Is there a gap in a qubit chain with the move 0011 ↔ 0110?

Each site of an infinite chain has the states |0⟩, |1⟩, and H = Σhᵢ, where hᵢ acts on 4 consecutive sites as P₁ + 2P₂, with orthogonal projectors on
P₁: |0011⟩ + 2|0110⟩
P₂: the span of |0001⟩, |0100⟩, |0111⟩
Bound Δ, the infimum of the positive spectrum over all finite defects and domain walls between zero-energy states.

All bounds are rounded outwards (lower ones down, upper ones up). The percentage width comes from the printed bounds, as does the percentage after “at least”, which is rounded down.

The moves conserve the count N(1). Up to period 3, the repeating patterns on which no term acts are 0, 1 and 01.

Upper bounds. H maps a finite defect in such patterns only to other shapes and positions of it, and any positive level among these is at least Δ (z is the Bloch phase per step, tried at ±1). A search of hundreds of defects for low levels gave these examples:
- …000 11 000… only hops, in steps of 1. On it 5H = 15 + 2z + 2z⁻¹. At z = −1 this is 11/5.
- …111 01 1010… and …111 0011 1010… form a closed class, which stays in place. On it 5H = [[4,2], [2,11]]. Here the lowest level is (15 − √65)/10 ≤ 0.6938.
- …111 001 1010…, …111 0110 0101… and …111 00011 1010… form a closed class, which stays in place. On it 5H = [[5,2,2], [2,4,0], [2,0,21]]. Here the lowest level is at most 0.4710, a root of 25x³ − 150x² + 201x − 64.
- …111 011 000… reaches more than 1000 shapes. Keeping 3, 10, 40, 200, 1000 of them, always adding the narrowest neighbour (widths up to 5, 12, 42, 202, 1002), and minimizing ⟨H²⟩/⟨H⟩, which ignores zero modes, gives Δ ≤ 0.4662, 0.461974, 0.461974, 0.461974, 0.461974.

On 5 sites, h₁+h₂ splits the strings on which it acts into connected classes:
00001 (and 9 more with this spectrum): 2
00011 00110 01100: [[11,2,0], [2,5,2], [0,2,4]]/5, characteristic polynomial 25x³ − 100x² + 111x − 32, eigenvalues 0.451, 1.22, 2.33
00111 01101: [[11,2], [2,4]]/5, characteristic polynomial 5x² − 15x + 8, eigenvalues (15 − √65)/10, (15 + √65)/10
10011 10110: [[1,2], [2,4]]/5, eigenvalues 0, 1

On 7 sites, h₁+h₂+h₃+h₄ has these lowest classes:
0000011 0000110 0001100 0011000 0110000: [[11,2,0,0,0], [2,15,2,0,0], [0,2,15,2,0], [0,0,2,5,2], [0,0,0,2,4]]/5, characteristic polynomial 625x⁵ − 6250x⁴ + 23200x³ − 39150x² + 29031x − 7072, eigenvalues 0.462, 1.25, 2.01, 2.78, …
0001110 0011010 0110010 (and 1 more with this spectrum): [[21,2,0], [2,5,2], [0,2,4]]/5, characteristic polynomial 25x³ − 150x² + 201x − 64, eigenvalues 0.471, 1.28, 4.25
0001111 0011011 0011110 0110011 0110110: [[21,2,0,0,0], [2,5,0,2,0], [0,0,11,0,2], [0,2,0,5,2], [0,0,2,2,8]]/5, characteristic polynomial 625x⁵ − 6250x⁴ + 22400x³ − 35950x² + 25519x − 6184, eigenvalues 0.495, 1.16, 1.66, 2.43, …
0010011 0010110 (and 5 more with this spectrum): [[11,2], [2,4]]/5, characteristic polynomial 5x² − 15x + 8, eigenvalues (15 − √65)/10, (15 + √65)/10
1000011 1000110 1001100 1011000: [[11,2,0,0], [2,15,2,0], [0,2,5,2], [0,0,2,4]]/5, characteristic polynomial 25x⁴ − 175x³ + 407x² − 361x + 96, eigenvalues 0.462, 1.25, 2.06, 3.23
1100011 1100110 1101100: [[11,2,0], [2,5,2], [0,2,4]]/5, characteristic polynomial 25x³ − 100x² + 111x − 32, eigenvalues 0.451, 1.22, 2.33

A short certificate, checked exactly, is M = 0.35{h₁,h₂} + 0.45{h₂,h₃} + 0.2{h₃,h₄} + 0.65{h₁,h₃} + 0.35{h₂,h₄} + {h₁,h₄} + ΣᵢΣ_P aᵢ(P) g(P) Pᵢ ≥ 0, where h = Σg(P) P:
projector | g | a₁, a₂, a₃, a₄ | g − Σa
P₁ | 1 | 0.1, 0.3, 0.2, 0.07 | 0.33
P₂ | 2 | 0.2, 0.73, 0.6, 0.14 | 0.33
The anticommutators have total weight 1 at each distance up to 3, as in H², and farther terms commute and have products ≥ 0. So the translates of M add up to at most H² − 0.33H, and Δ ≥ 0.33.

Lower bounds. Let εₘ be the least nonzero level of m consecutive terms with open ends. Terms more than 3 apart commute, so their products are ≥ 0, and ‖h‖ ≤ 2. Squaring the block and adding its translates, as Knabe did, then gives Δ ≥ (mεₘ − 3² × 2)/(m − 3), which no length below makes positive. More flexibly, a semidefinite program makes Σᵢⱼhᵢhⱼ/(m − |i − j|) − γΣhᵢ/m + Y⊗1 − 1⊗Y ≥ 0 on the block, where Y acts on the excited states of m − 1 terms, within each class of strings that they connect. Over all translates Y cancels and only distant products are missing, so H² ≥ γH and Δ ≥ γ.
m | largest matrix | εₘ ≥ | in the class of | unknowns in Y | γ | seconds
4 | 5 | 0.4506 | 1100011 | 60 | 0.394 | 0.3
5 | 9 | 0.4506 | 11100011 | 157 | 0.461973 | 0.6
6 | 14 | 0.4506 | 111100011 | – | not run | 0.07
7 | 20 | 0.4506 | 1111100011 | – | not run | 0.2
8 | 28 | 0.4506 | 11111100011 | – | not run | 0.3
9 | 48 | 0.4506 | 111111100011 | – | not run | 0.7

What mattered at m = 5. Each version of that inequality is limited by a worst block state (uncertified), whose products at distance 0, 1, … add up to about the best γ, in units of its energy. With Y = 0 it has ≈0, ≈0, ≈0, 41, 59% of its energy on successive terms, whereas Y forces equal shares.
version | % of its energy in the leading parts of h | products by distance | γ
Y = 0 | P₁: 88, P₂: 12 | 1.125, −0.839, ≈0, ≈0, ≈0 | 0.285
no products beyond distance 3 | P₁: 95, P₂: 5 | 1.048, −0.656, 0.070, ≈0 | 0.461973
full | P₁: 95, P₂: 5 | 1.048, −0.656, 0.070, ≈0, ≈0 | 0.461973

So 0.461973 ≤ Δ ≤ 0.461974, a width of under 0.001% of the upper bound. The level ε₉ ≤ 0.4507, with ≈0, ≈0, ≈0, ≈0, ≈0, ≈0, ≈0, 41, 59% of its energy on successive terms, lies at least 2.4% below Δ: the ends put it inside the bulk gap.